Exactly solvable pieces for the spin-1/2 Heisenberg model on the J₁–J₂–J₃ honeycomb lattice, J = (1, 1/2, 1/4)

Spins 1/2 sit on the infinite J₁–J₂–J₃ honeycomb lattice. Its 2D cell has two sites (A1, A2), and A2(−1,0) is A2 shifted by (−1,0) cells. Each cell's twelve bonds form three symmetry classes:
class 1, J₁ = 1: A1–A2, A1–A2(−1,0), A1–A2(0,−1) (first neighbours, making a connected net)
class 2, J₂ = 1/2: A1–A1(1,0), A1–A1(0,1), A1–A1(1,−1), A2–A2(1,0), A2–A2(0,1), A2–A2(1,−1) (second neighbours, making separate nets)
class 3, J₃ = 1/4: A1–A2(1,−1), A1–A2(−1,1), A1–A2(−1,−1) (third neighbours, making separate nets)
H = Σ J Sᵢ·Sⱼ counts each bond once, with ħ = 1. Bound the ground-state energy per site, e.

Decimal bounds are rounded outwards (lower ones down, upper ones up). Gaps and percentages come from the printed numbers.

Let cₖ be the mean of ⟨S·S⟩ over class k. The classes have 3/2, 3 and 3/2 bonds per site, so e = (3/2)c₁ + (3/2)c₂ + (3/8)c₃. An operator inequality on a small piece, averaged over its symmetry copies, constrains c₁, c₂ and c₃ in any state. Minimizing e under such constraints gives a lower bound. A piece's sites are numbered as listed, and a sum of spins shares its letter with its quantum number.

Single bonds allow −3/4 ≤ c₁, c₂, c₃ ≤ 1/4, so e ≥ −81/32, with the optimum c = (−3/4, −3/4, −3/4).

Stars.
(a) On the four-arm star {A1, A2, A1(1,0), A2(−1,0), A2(0,−1)}, K = S₂+S₃+S₄+S₅ and T = S₁+K give S₁·K = (1/2)T(T+1) − (1/2)K(K+1) − 3/8, with minimum −3/2 at (K, T) = (2, 3/2) (next −1 at (1, 1/2), then 0 at (0, 1/2)). Its bonds 1–2, 1–4, 1–5 (class 1) and 1–3 (class 2) give 3c₁ + c₂ ≥ −3/2, which the last optimum's −3 violates.
(b) On the six-arm star {A1, A2, A2(−1,0), A2(0,−1), A2(1,−1), A2(−1,1), A2(−1,−1)}, K = S₂+…+S₇ and T = S₁+K give S₁·K = (1/2)T(T+1) − (1/2)K(K+1) − 3/8, with minimum −2 at (K, T) = (3, 5/2) (next −3/2 at (2, 3/2), then −1 at (1, 1/2)). Its bonds 1–2, 1–3, 1–4 (class 1) and 1–5, 1–6, 1–7 (class 3) give 3c₁ + 3c₃ ≥ −2, which the last optimum's −9/2 violates.
(c) On the nine-arm star {A1, A2, A1(1,0), A1(−1,0), A1(0,1), A1(0,−1), A2(−1,0), A2(0,−1), A1(1,−1), A1(−1,1)}, K = S₂+…+S₁₀ and T = S₁+K give S₁·K = (1/2)T(T+1) − (1/2)K(K+1) − 3/8, with minimum −11/4 at (K, T) = (9/2, 4) (next −9/4 at (7/2, 3), then −7/4 at (5/2, 2)). Its bonds 1–2, 1–7, 1–8 (class 1) and 1–3, 1–4, 1–5, 1–6, 1–9, 1–10 (class 2) give 3c₁ + 6c₂ ≥ −11/4, which the last optimum's −27/4 violates.
By (a), (b) and (c), e = (3/20)(3c₁ + c₂) + (1/8)(3c₁ + 3c₃) + (9/40)(3c₁ + 6c₂) ≥ −9/40 − 1/4 − 99/160 = −35/32, now at c = (−5/12, −1/4, −1/4).

Simplices.
(d) On the triangle {A1, A1(1,0), A1(1,−1)}, T = S₁+S₂+S₃ gives S₁·S₂ + S₁·S₃ + S₂·S₃ = (1/2)T(T+1) − 9/8, with minimum −3/4 at T = 1/2 (next 3/4 at 3/2). Its three bonds of class 2 give 3c₂ ≥ −3/4, which the last optimum's −3/4 just meets.
(e) The triangle {A1, A2, A1(1,0)} has the levels of (d). Its bonds 1–2, 2–3 (class 1) and 1–3 (class 2) give 2c₁ + c₂ ≥ −3/4, which the last optimum's −13/12 violates.
(f) On the 5-site simplex {A1, A2, A1(1,0), A2(0,−1), A2(1,−1)}, T = S₁+…+S₅ gives (the sum of all pairs' products among S₁, S₂, S₃, S₄, S₅) = (1/2)T(T+1) − 15/8, with minimum −3/2 at T = 1/2 (next 0 at 3/2, then 5/2 at 5/2). Its bonds 1–2, 1–4, 2–3, 3–5 (class 1), 1–3, 2–4, 2–5, 4–5 (class 2) and 1–5, 3–4 (class 3) give 4c₁ + 4c₂ + 2c₃ ≥ −3/2, which the last optimum's −19/6 violates.
By (d), (e) and (f), e = (1/8)(3c₂) + (3/8)(2c₁ + c₂) + (3/16)(4c₁ + 4c₂ + 2c₃) ≥ −3/32 − 9/32 − 9/32 = −21/32, now at c = (−1/4, −1/4, 1/4).

Complete multipartite pieces gain nothing, as c = (−1/4, −1/4, 1/4) still satisfies all 28 inequalities kept for these pieces, which aren't listed here.

Pieces with weighted inner bonds.
(g) On the 6-site piece {A1, A2, A1(1,0), A1(0,1), A2(−1,0), A2(0,−1)}, K = S₃+S₄, L = S₅+S₆, M = K+L and T = S₁+S₂+M give S₁·S₂ + S₁·M + S₂·M + S₅·S₆ + S₃·S₄ = (1/2)T(T+1) − (1/2)M(M+1) + (1/2)L(L+1) + (1/2)K(K+1) − 9/4, with minimum −9/4 at (K, L, M, T) = (0, 0, 0, 0), (0, 1, 1, 0) and (1, 1, 2, 1) (next −5/4), up to swapping like groups of sites. Its five class-1 and six class-2 bonds give 5c₁ + 6c₂ ≥ −9/4, which the last optimum's −11/4 violates.
(h) On the 6-site piece {A1, A2, A1(1,0), A1(0,1), A2(−1,0), A2(0,−1)}, K = S₁+S₂, L = S₃+S₄+S₅+S₆ and T = K+L give K·L + 3S₁·S₂ = (1/2)T(T+1) − (1/2)L(L+1) + K(K+1) − 9/4, with minimum −9/4 at (K, L, T) = (0, 0, 0), (0, 1, 1), (0, 2, 2) and (1, 2, 1) (next −5/4 at (1, 1, 0)). Its bonds 1–2, 1–5, 1–6, 2–3, 2–4 (class 1) and 1–3, 1–4, 2–5, 2–6 (class 2), counted with their weights, give 7c₁ + 4c₂ ≥ −9/4, which the last optimum's −11/4 violates.
(i) On the 7-site piece {A1, A2, A1(1,0), A1(0,1), A2(0,−1), A1(1,−1), A2(1,−1)}, K = S₁+S₂+S₃, L = S₅+S₆+S₇, M = S₄+L and T = K+M give 6K·M + 7(S₅·S₆ + S₅·S₇ + S₆·S₇) + 7(S₁·S₂ + S₁·S₃ + S₂·S₃) = 3T(T+1) − 3M(M+1) + (7/2)L(L+1) + (1/2)K(K+1) − 63/4, with minimum −33/2 at (K, L, M, T) = (1/2, 1/2, 1, 1/2) and (3/2, 3/2, 2, 1/2) (next −15 at (3/2, 1/2, 1, 1/2)). Its seven class-1, eight class-2 and three class-3 bonds, counted with their weights, give 46c₁ + 50c₂ + 18c₃ ≥ −33/2, which the last optimum's −39/2 violates.
By (g), (h) and (i), e = (25/528)(5c₁ + 6c₂) + (23/528)(7c₁ + 4c₂) + (1/48)(46c₁ + 50c₂ + 18c₃) ≥ −75/704 − 69/704 − 11/32 = −193/352, now at c = (−9/44, −9/44, 23/132).

Trial states give upper bounds.
Point the spins in a plane, with A1 at 0°, A2 at 90°, and turn them by 180° and 270° per cell along the two axes. Then c₁ = (1/6)cos 90° + (1/12)cos 180°, c₂ = (1/6)cos 90° + (1/12)cos 180° and c₃ = (1/6)cos 0° + (1/12)cos 180°, so e ≤ −7/32 = −0.21875.
Or isolate the bond {A1, A2}, repeated in every cell. Rotation-averaged ground states make all other bonds vanish. So e ≤ (−3/4)/2 = −3/8 = −0.375.

Each row keeps the pieces above it, except in the last column. Gaps run from the exact fractions above to the −3/8 of the product of pieces, relative to its magnitude.
pieces added | inequalities kept for these pieces (the strongest for each left side) | e ≥ | gap | e ≥ from these and single bonds
single bonds | 6 | −2.5313 | 575% | −2.5313
stars | 22 | −1.0938 | 192% | −1.0938
simplices | 7 | −0.6563 | 75% | −0.6563
complete multipartite pieces | 28 | −0.6563 | 75% | −0.6563
pieces with weighted inner bonds | 585 | −0.5483 | 46% | −0.5483
The last column also rests on:
  4c₁ + 4c₂ + c₃ ≥ −7/4, from equal weights on the triangular bipyramid {A1, A2, A1(0,1), A1(1,0), A2(−1,0)}
  for complete multipartite pieces, e = (3/8)(4c₁ + 4c₂ + c₃) ≥ −21/32
Of the inequalities kept in all rows together, 632 aren't printed above, as no bound in the table needs them.

So −0.5483 ≤ e ≤ −0.3750. The product of pieces, with c = (−1/4, 0, 0), leaves slack 1 in (g), 1/2 in (h) and 5 in (i). Multiplied by 25/528, 23/528 and 1/48, that is 27%, 13% and 60% of the gap of 61/352. With e ≤ −3/8, single bonds and the lettered inequalities force −0.465 ≤ c₁ ≤ 0.125; c₂ ≥ −0.250; c₃ ≥ −0.500.

Varying J₂ alone also uses:
  9c₁ + 3c₂ ≥ −3, from weights 3 (1–2, 1–3, 1–4) and 1 (2–3, 2–4, 3–4) on the tetrahedron {A1, A2, A2(−1,0), A2(0,−1)}
  12c₁ + 5c₂ + 4c₃ ≥ −19/4, from weights 4 (1–2, 1–3, 1–4, 1–5) and 1 (2–3, 2–4, 2–5, 3–4, 3–5) on the triangular bipyramid {A1, A2, A2(0,−1), A2(−1,0), A2(1,−1)}
  15c₂ ≥ −13/4, from weights 2 (1–2, 1–3, 1–4, 1–5, 1–6, 1–7) and 1 (2–3, 4–5, 6–7) on the three-triangle windmill {A1, A1(1,0), A1(0,1), A1(−1,0), A1(−1,1), A1(0,−1), A1(1,−1)}
The bound is then a broken line:
J₂ | optimal c | e ≥
0 to 19/96 | (−5/12, 1/4, −1/4) | −23/32 + (3/4)J₂
19/96 to 1/3 | (−19/52, 5/52, −11/52) | −261/416 + (15/52)J₂
1/3 to 11/28 | (−7/20, 1/20, −3/20) | −93/160 + (3/20)J₂
11/28 to 227/504 | (−39/116, 3/116, −15/116) | −513/928 + (9/116)J₂
227/504 to 203/360 | (−9/44, −9/44, 23/132) | −85/352 − (27/44)J₂
203/360 to 2 | (−19/100, −13/60, 461/2700) | −1591/7200 − (13/20)J₂